Bounds on the spin states of a ligand-bridged chain of ions of spin 1/2, 3/2 and 1/2, with a hole

The cluster has seven orbitals and eight electrons, with model parameters in eV:
- ions A and C: orbital d₁ at ε = −1; U = 3
- ligands L and M: orbital p at ε = 0; no interaction
- ion B: orbitals d₁, d₂ and d₃ at ε = −5; U = 3, J = 0.5
Each atom has Σ εᵢnᵢ + U Σ nᵢ↑nᵢ↓, plus Kanamori's (U − 5J/2)nᵢnⱼ − 2J Sᵢ·Sⱼ + J(c†ᵢ↑c†ᵢ↓cⱼ↓cⱼ↑ + h.c.) for each pair of its orbitals. The hopping −t Σσ (c†ᵢσ cⱼσ + h.c.) has t = 0.6 for A(d₁)–L(p), B(d₁)–L(p), B(d₁)–M(p) and C(d₁)–M(p).

E(S) is this finite model's lowest energy with total spin S, measured from −12.5 eV, the rounded minimum without hopping. Which spin is lowest, and how much of the Hilbert space does a proof need?

Bounds are rounded outwards (lower ones down, upper ones up, after a tiny safety margin that can shift even round values). Differences and percentages come from the printed numbers.

Write n(s) for an atom with n electrons and spin s. The atomic multiplets used below are
- A and C: 0(0) at 0; 1(1/2) at −1; 2(0) at 1
- L and M: 0 for any filling
- B: 2(1) at −8.5; 3(3/2) at −10.5; 3(1/2) at −9; 4(1) at −8.5

Sort the states of spin S into classes by the multiplet on each atom, merging classes that differ by a symmetry of the bond pattern. If a state's parts have lengths xₖ, then ⟨H⟩ ≥ Σ fₖxₖ² − 2Σ τₖₗxₖxₗ, where fₖ is class k's atomic energy and τₖₗ, for l < k, is the norm of the hopping between two classes. So this comparison matrix's lowest eigenvalue bounds E(S) from below. H also conserves the parity of the electron count in each of {A(d₁), L(p), B(d₁), M(p), C(d₁)}, B(d₂) and B(d₃), so each parity sector can have its own matrix, and E(S) is at least the least of their bounds. Numerically a lowest state lies in (even, odd, odd) for S = 1 and 3. There the matrix has 44 classes for S = 1 and three classes for S = 3, of which the table lists the main ones.

class | A L B M C | f | τ to earlier rows, S = 1 | τ to earlier rows, S = 3 | x² at the bound, S = 1 | true weight
1 | 1(1/2) 2(0) 3(3/2) 1(1/2) 1(1/2) | 0 | – | – | 0.452 | 0.561
2 | 1(1/2) 2(0) 3(3/2) 2(0) 0(0) | 1 | 0.849 to 1 | no such state | 0.075 | 0.108
3 | 1(1/2) 2(0) 3(1/2) 1(1/2) 1(1/2) | 1.5 | – | no such state | 0.081 | 0.017
4 | 1(1/2) 1(1/2) 4(1) 1(1/2) 1(1/2) | 2 | 0.849 to 1, 0.849 to 3 | 0.849 to 1 | 0.095 | 0.070
5 | 1(1/2) 2(0) 2(1) 2(0) 1(1/2) | 2 | 0.980 to 1, 0.693 to 3 | no such state | 0.064 | 0.045
6 | 1(1/2) 2(0) 4(1) 0(0) 1(1/2) | 2 | 0.693 to 1, 0.490 to 3 | no such state | 0.034 | 0.026
7 | 2(0) 0(0) 3(3/2) 2(0) 1(1/2) | 2 | 0.849 to 1 | no such state | 0.041 | 0.050
8 | 2(0) 1(1/2) 3(3/2) 1(1/2) 1(1/2) | 2 | 0.600 to 1 | 0.600 to 1 | 0.042 | 0.051
9 | 1(1/2) 2(0) 3(1/2) 2(0) 0(0) | 2.5 | 0.849 to 3 | no such state | 0.009 | 0.0009
10 | 1(1/2) 1(1/2) 4(1) 2(0) 0(0) | 3 | 0.600 to 2, 1.20 to 4, 0.600 to 9 | no such state | 0.020 | 0.017
11 | 2(0) 1(1/2) 3(3/2) 2(0) 0(0) | 3 | 0.600 to 2, 0.849 to 8 | no such state | 0.007 | 0.010
12 | 2(0) 1(1/2) 3(1/2) 1(1/2) 1(1/2) | 3.5 | 0.600 to 3 | no such state | 0.007 | 0.002
13 | 2(0) 0(0) 4(1) 1(1/2) 1(1/2) | 4 | 1.20 to 4, 0.600 to 7, 0.693 to 8, 0.490 to 12 | no such state | 0.020 | 0.015
14 | 2(0) 1(1/2) 2(1) 2(0) 1(1/2) | 4 | 0.849 to 5, 0.600 to 7, 0.693 to 8, 0.490 to 12 | no such state | 0.010 | 0.007
the rest | … | … | … | … | 0.043 | 0.020

With their entries unrounded, the whole matrices' lowest eigenvalues are at least −1.730 and −0.443. Next, keep all states below a cut in f. Alone they give an upper bound. Keeping their coupling to the rest, whose own block is replaced by floors from its comparison matrix, gives a lower bound. For S = 1 the cuts keep 6, 112, 469 and 582 of 588 states. The last row is a verified diagonalization, and the others took 3.6 s in all.

method | E(0) | E(1) | E(2) | E(3)
classes by charge alone | ≥ −1.716 | ≥ −1.884 | ≥ −1.738 | ≥ −0.443
classes by multiplet | ≥ −1.565 | ≥ −1.946 | ≥ −1.639 | ≥ −0.443
classes by multiplet and parity | ≥ −1.242 | ≥ −1.730 | ≥ −1.566 | ≥ −0.443
cut at 1 eV | [−1.242, 0.001] | [−1.730, 0.001] | [−1.566, 0.001] | [−0.443, 0.001]
cut at 3 eV | [−1.159, −0.900] | [−1.547, −1.126] | [−1.352, −1.146] | [−0.443, −0.442]
cut at 6 eV | [−1.020, −1.018] | [−1.360, −1.351] | [−1.315, −1.311] | [−0.443, −0.442]
cut at 10 eV | [−1.020, −1.019] | [−1.360, −1.359] | [−1.315, −1.314] | [−0.443, −0.442]
all states | [−1.0197, −1.0196] | [−1.3599, −1.3598] | [−1.3141, −1.3140] | [−0.4423, −0.4422]

For S = 1 the multiplet bound in the sector shown misses the last row's upper end by 0.3702 eV, or 27% of |E(1)|, which measures the gain from hopping. Making the true state's couplings between classes all negative changes nothing, so the slack comes from its parts not attaining the norms and floors. Finer classes needn't help: for S = 1, splitting the charge classes by multiplet lowers the bound. The ground state is a triplet, and the quintet is 45.7 to 45.9 meV higher. Given its upper bound, the rows down to the cut at 3 eV already exclude the other spins shown.

With every hopping scaled, the bound by multiplet and parity and a numerical eigenvector give these brackets.

factor | E(0) | E(1) | E(2) | E(3) | width/|E(1)|
0.25 | [−0.07145, −0.07077] | [−0.141, −0.111] | [−0.140, −0.112] | [−0.03320, −0.03319] | 27%
0.5 | [−0.291, −0.277] | [−0.514, −0.409] | [−0.500, −0.408] | [−0.12695, −0.12694] | 26%
1.5 | [−2.707, −2.037] | [−3.307, −2.592] | [−2.839, −2.417] | [−0.85203, −0.85202] | 28%
2 | [−4.357, −3.188] | [−5.042, −3.985] | [−4.202, −3.611] | [−1.30652, −1.30651] | 27%